Consistent marginals for the spin-½ XXZ J₁–J₃ chain with a three-spin term

Each site n ∈ ℤ has a spin Sₙ of length ½ (ħ = 1), and

H = Σₙ [SˣₙSˣₙ₊₁ + SʸₙSʸₙ₊₁ + 0.5 (SᶻₙSᶻₙ₊₁ + SˣₙSᶻₙ₊₁Sˣₙ₊₂ + SʸₙSᶻₙ₊₁Sʸₙ₊₂) − (SˣₙSˣₙ₊₃ + SʸₙSʸₙ₊₃) − 0.5 SᶻₙSᶻₙ₊₃].

Bound the ground-state energy per site, e, by requiring a cluster's density matrix to look translation invariant.

Gaps and percentages come from the printed, rounded numbers, unless stated otherwise.

On S₁…S₅, sharing each term equally among its copies gives

K = (1/4) (Sˣ₁Sˣ₂ + Sʸ₁Sʸ₂ + Sˣ₂Sˣ₃ + Sʸ₂Sʸ₃ + Sˣ₃Sˣ₄ + Sʸ₃Sʸ₄ + Sˣ₄Sˣ₅ + Sʸ₄Sʸ₅) + (1/8) (Sᶻ₁Sᶻ₂ + Sᶻ₂Sᶻ₃ + Sᶻ₃Sᶻ₄ + Sᶻ₄Sᶻ₅) − (1/2) (Sˣ₁Sˣ₄ + Sʸ₁Sʸ₄ + Sˣ₂Sˣ₅ + Sʸ₂Sʸ₅) − (1/4) (Sᶻ₁Sᶻ₄ + Sᶻ₂Sᶻ₅) + (1/6) (Sˣ₁Sᶻ₂Sˣ₃ + Sʸ₁Sᶻ₂Sʸ₃ + Sˣ₂Sᶻ₃Sˣ₄ + Sʸ₂Sᶻ₃Sʸ₄ + Sˣ₃Sᶻ₄Sˣ₅ + Sʸ₃Sᶻ₄Sʸ₅),

whose translates add up to H. The lowest sectors of K begin at −0.518 for total Sᶻ = −½ (10 states), −0.5343 for ½ (10) and −0.368 for 3/2 (5). So e ≥ −0.5343 (bounds are verified and rounded outwards). Averaged over translations, the true state has the same reduced density matrix (marginal) on S₁…S₄ and S₂…S₅, and minimizing ⟨K⟩ under that condition raises the bound to −0.50001. To see what matters, each row below requires one more operator to have the same mean on all its copies in the cluster. Each was picked for its gain and simplicity, from up to 13 tried at that step.

operator | copies' means in the previous optimal density matrix | e ≥ | part of the full gain so far | lost if only this row is dropped (from unrounded values)
SˣₙSˣₙ₊₁ + SʸₙSʸₙ₊₁ | −0.33, −0.05, −0.05, −0.33 | −0.5099 | 71% | 5%
SᶻₙSˣₙ₊₁Sˣₙ₊₂ + SᶻₙSʸₙ₊₁Sʸₙ₊₂ | −0.01, 0.04, −0.11 | −0.5052 | 85% | 2%
SᶻₙSᶻₙ₊₁Sˣₙ₊₂Sˣₙ₊₃ + SᶻₙSᶻₙ₊₁Sʸₙ₊₂Sʸₙ₊₃ | 0.013, 0.004 | −0.5040 | 88% | 7%
SᶻₙSˣₙ₊₁Sᶻₙ₊₂Sˣₙ₊₃ + SᶻₙSʸₙ₊₁Sᶻₙ₊₂Sʸₙ₊₃ | −0.016, −0.003 | −0.5019 | 94% | 6%
SˣₙSˣₙ₊₁Sᶻₙ₊₂ + SʸₙSʸₙ₊₁Sᶻₙ₊₂ | −0.004, −0.004, 0.014 | −0.5011 | 97% | 2%
SˣₙSˣₙ₊₂ + SʸₙSʸₙ₊₂ | −0.109, −0.115, −0.102 | −0.5005 | 99% | 2%

The multipliers of these conditions add terms that cancel between translates. Rounded, they give the certificate

K′ = 0.24 (Sˣ₁Sˣ₂ + Sʸ₁Sʸ₂) + 0.26 (Sˣ₂Sˣ₃ + Sʸ₂Sʸ₃) + 0.34 (Sˣ₃Sˣ₄ + Sʸ₃Sʸ₄) + 0.16 (Sˣ₄Sˣ₅ + Sʸ₄Sʸ₅) + 0.12 Sᶻ₁Sᶻ₂ + 0.13 Sᶻ₂Sᶻ₃ + 0.13 Sᶻ₃Sᶻ₄ + 0.12 Sᶻ₄Sᶻ₅ − 0.5 (Sˣ₁Sˣ₄ + Sʸ₁Sʸ₄) − 0.5 (Sˣ₂Sˣ₅ + Sʸ₂Sʸ₅) − 0.25 Sᶻ₁Sᶻ₄ − 0.25 Sᶻ₂Sᶻ₅ + 0.16 (Sˣ₁Sᶻ₂Sˣ₃ + Sʸ₁Sᶻ₂Sʸ₃) + 0.18 (Sˣ₂Sᶻ₃Sˣ₄ + Sʸ₂Sᶻ₃Sʸ₄) + 0.16 (Sˣ₃Sᶻ₄Sˣ₅ + Sʸ₃Sᶻ₄Sʸ₅) + 0.08 (Sᶻ₁Sˣ₂Sˣ₃ + Sᶻ₁Sʸ₂Sʸ₃) − 0.02 (Sᶻ₂Sˣ₃Sˣ₄ + Sᶻ₂Sʸ₃Sʸ₄) − 0.06 (Sᶻ₃Sˣ₄Sˣ₅ + Sᶻ₃Sʸ₄Sʸ₅) + 0.38 (Sᶻ₁Sᶻ₂Sˣ₃Sˣ₄ + Sᶻ₁Sᶻ₂Sʸ₃Sʸ₄) − 0.38 (Sᶻ₂Sᶻ₃Sˣ₄Sˣ₅ + Sᶻ₂Sᶻ₃Sʸ₄Sʸ₅) − 0.38 (Sᶻ₁Sˣ₂Sᶻ₃Sˣ₄ + Sᶻ₁Sʸ₂Sᶻ₃Sʸ₄) + 0.38 (Sᶻ₂Sˣ₃Sᶻ₄Sˣ₅ + Sᶻ₂Sʸ₃Sᶻ₄Sʸ₅) − 0.04 (Sˣ₁Sˣ₂Sᶻ₃ + Sʸ₁Sʸ₂Sᶻ₃) − 0.04 (Sˣ₂Sˣ₃Sᶻ₄ + Sʸ₂Sʸ₃Sᶻ₄) + 0.08 (Sˣ₃Sˣ₄Sᶻ₅ + Sʸ₃Sʸ₄Sᶻ₅) − 0.08 (Sˣ₂Sˣ₄ + Sʸ₂Sʸ₄) + 0.08 (Sˣ₃Sˣ₅ + Sʸ₃Sʸ₅).

The lowest sectors of K′ begin at −0.499 for total Sᶻ = −½, −0.50252 for ½ and −0.453 for 3/2. So e ≥ −0.5026. The last row's −0.5005 uses the multipliers before rounding, and the full −0.50001 uses all the conditions, in separate certificates.

Matrix-product states of bond dimension χ give e ≤ −0.387 (χ = 2), −0.409 (χ = 4), −0.419 (χ = 8), −0.430 (χ = 16) and −0.433 (χ = 32). The best product state found has −0.3852, so the correlation energy is about 0.0478. The table's three lower bounds impose no condition, equal means for the terms of H, and equal marginals. The gap from the third to −0.433 is given relative to the correlation energy.

cluster | states | no condition | terms of H | marginals | gap | time
S₁…S₄ | 16 | −0.589 | −0.547 | −0.545 | 234% | 0.03 s
S₁…S₅ | 32 | −0.5343 | −0.507 | −0.50001 | 140% | 0.04 s
S₁…S₆ | 64 | −0.539 | −0.501 | −0.50001 | 140% | 0.05 s
S₁…S₇ | 128 | −0.487 | −0.467 | −0.461 | 59% | 0.1 s
S₁…S₈ | 256 | −0.497 | −0.462 | −0.457 | 50% | 1 s

Hence −0.457 ≤ e ≤ −0.433. The lower bound comes from the marginals on S₁…S₈, by a separate certificate that is not printed. On S₁…S₈, operators outside H close 17% of the gap left at −0.462.

uncertified mean (a selection) | optimum on 5 spins | on 8 | trial state
SˣₙSˣₙ₊₁ + SʸₙSʸₙ₊₁ | −0.148 | −0.183 | −0.179
SᶻₙSᶻₙ₊₁ | −0.065 | −0.069 | −0.062
SˣₙSˣₙ₊₃ + SʸₙSʸₙ₊₃ | 0.407 | 0.259 | 0.237
SᶻₙSᶻₙ₊₃ | −0.176 | −0.041 | −0.028
SˣₙSᶻₙ₊₁Sˣₙ₊₂ + SʸₙSᶻₙ₊₁Sʸₙ₊₂ | 0.000 | −0.00004 | −0.0003
SᶻₙSᶻₙ₊₁Sˣₙ₊₂Sˣₙ₊₃ + SᶻₙSᶻₙ₊₁Sʸₙ₊₂Sʸₙ₊₃ | 0.000 | 0.016 | 0.013
SᶻₙSˣₙ₊₁Sᶻₙ₊₂Sˣₙ₊₃ + SᶻₙSʸₙ₊₁Sᶻₙ₊₂Sʸₙ₊₃ | −0.009 | 0.003 | 0.002
SˣₙSˣₙ₊₂ + SʸₙSʸₙ₊₂ | −0.111 | −0.077 | −0.071

The optimum has entropy 1.00 bits on S₁…S₅ but 1.85 on S₁…S₄, a drop that no translation-invariant state can have. On S₁…S₈ the drop is 0.99 bits.